Ground-state energy of a 1:1:1 mixture of point ions with Z = 1, 12 and 20 in 3 dimensions

Classical point ions of the species P, Q and R, with charges Z = 1, 12 and 20, fill space in the proportions 1:1:1. The pair energy is Z_i Z_j/r. A rigid background of charge density −1 neutralizes them, so a formula unit takes the volume 33. Bound E₀, the infimum of the energy per formula unit PQR over all periodic arrangements, with any cell.

Bounds are rounded outwards (lower ones down, upper ones up). Gaps and other differences come from the printed bounds.

Spread each charge over a ball of radius a. That can only lower the repulsions, and the smeared system's field energy is nonnegative. Undoing the self-energy and the change in the background's attraction leaves −3Z²/(5a) − 2πZa²/5 per particle (Onsager, Lieb and Narnhofer). With one radius for all, the best volume is ΣZ²/ΣZ = 545/33, so a = 1.580 and E₀ ≥ −310.49 (bounds use the unrounded a). It's better to let each cover just the background that it neutralizes, which gives −0.9Z²/a:
species | a | bound per particle | number
P | 0.62035 | −1.4508 | 1
Q | 1.4202 | −91.2517 | 1
R | 1.6839 | −213.7907 | 1
The sum is E₀ ≥ −306.494.

Neutral crystals can coexist as thick slabs, and their energies add. The table gives Ewald energies per particle. It has the pure crystals and the best compounds tried (overall or for this composition), whose free parameters are tuned within a range.
formula | structure type | if unmixed | change | value, at most
P | bcc | – | – | −1.44423
Q | bcc | – | – | −90.83892
R | bcc | – | – | −212.82366
PQ | rock salt | −46.14158 | −0.14 | −46.27974
PQ | NiAs (c/a = 1.63) | −46.14158 | −0.14 | −46.27907
PR | rock salt | −107.13395 | −0.30 | −107.43867
PR | NiAs (c/a = 1.63) | −107.13395 | −0.30 | −107.43867
PQR | half-Heusler | −101.70227 | 1.1 | −100.59442
Q₂R | MgCu₂ | −131.50050 | −0.20 | −131.70312
P₆Q | CaB₆ | −14.21490 | −0.048 | −14.26289
P₆R | CaB₆ | −31.64129 | −0.040 | −31.68139
The lowest combination with the right composition is (1/3) PQ + (2/3) PR + (1/3) Q₂R, with E ≤ −305.807. Here PQ is Fm-3m with a = 3.733, P at (0, 0, 0), Q at (1/2, 1/2, 1/2). Here PR is Fm-3m with a = 4.380, P at (0, 0, 0), R at (1/2, 1/2, 1/2). Here Q₂R is Fd-3m (origin choice 1) with a = 7.061, R at (0, 0, 0), Q at (5/8, 5/8, 5/8). This state is 0.687 above the better smearing bound. Overlaps account (from unrounded values) for 0.4% (P–Q), 0.1% (P–R), 11.0% (Q–Q), 1.5% (Q–R) and 11.4% (R–R), and field energy for the rest.

More generally, replace each pair energy by a smooth h_ij(r) that is no larger. If the matrix of Fourier transforms ĥ_ij(k) is positive semidefinite, the sum of h over all pairs and self-pairs is a sum of squares over k, so keeping k = 0 alone gives E₀ ≥ [Σ n_i n_j ∫(h_ij − v_ij)/33 − Σ n_i h_ii(0)]/2, where n = 1, 1, 1 and v_ij is the true pair energy. A semidefinite program takes h_ij as a Gaussian-smoothed pair energy plus a polynomial in r² times a Gaussian, and interval arithmetic verifies it. Its dual is the relaxed optimum, a set of neighbour shells (uncertified, and counted only above 0.02 neighbours) that no crystal need have. The uniform balls aren't among these functions, which is why a low degree can do worse. The table has the nearest shell of the pairs with R. Gaps are relative to the size of the upper bound.
method | R around P | R around Q | R around R | lower bound | gap | seconds (per Gaussian width)
one radius | – | – | – | −310.49 | 1.5% | –
own radii | – | – | – | −306.494 | 0.22% | –
degree 3 | 1.27 at 2.29 | 1.91 at 2.94 | 13.4 at 3.16 | −307.36 | 0.51% | 0.4
degree 7 | 3.48 at 2.15 | 4.84 at 2.88 | 9.27 at 3.13 | −306.152 | 0.11% | 0.8
degree 15 | 4.74 at 2.15 | 3.9 at 2.87 | 9.73 at 3.13 | −306.068 | 0.085% | 1.2
degree 25 | 4.48 at 2.14 | 4.7 at 2.87 | 9.1 at 3.13 | −306.065 | 0.084% | 3.7
So −306.065 ≤ E₀ ≤ −305.807. For comparison, PQ has 12 P around P at 2.64, 6 Q around P at 1.87 and 12 Q around Q at 2.64; PR has 12 P around P at 3.10, 6 R around P at 2.19 and 12 R around R at 3.10; Q₂R has 6 Q around Q at 2.50, 6 R around Q at 2.93 and 4 R around R at 3.06.

Do the species mix? For one species with Z = 1 at density 1, the same method proves an energy ε of at least −1.448107 per particle. By scaling, a fully separated state, whatever its crystals, has E ≥ Σ n Z^(5/3) ε ≥ −305.926, and the pure crystals above give E ≤ −305.106. No trial state here is below −305.926, so the bounds only show that mixing saves at most 0.959 per formula unit.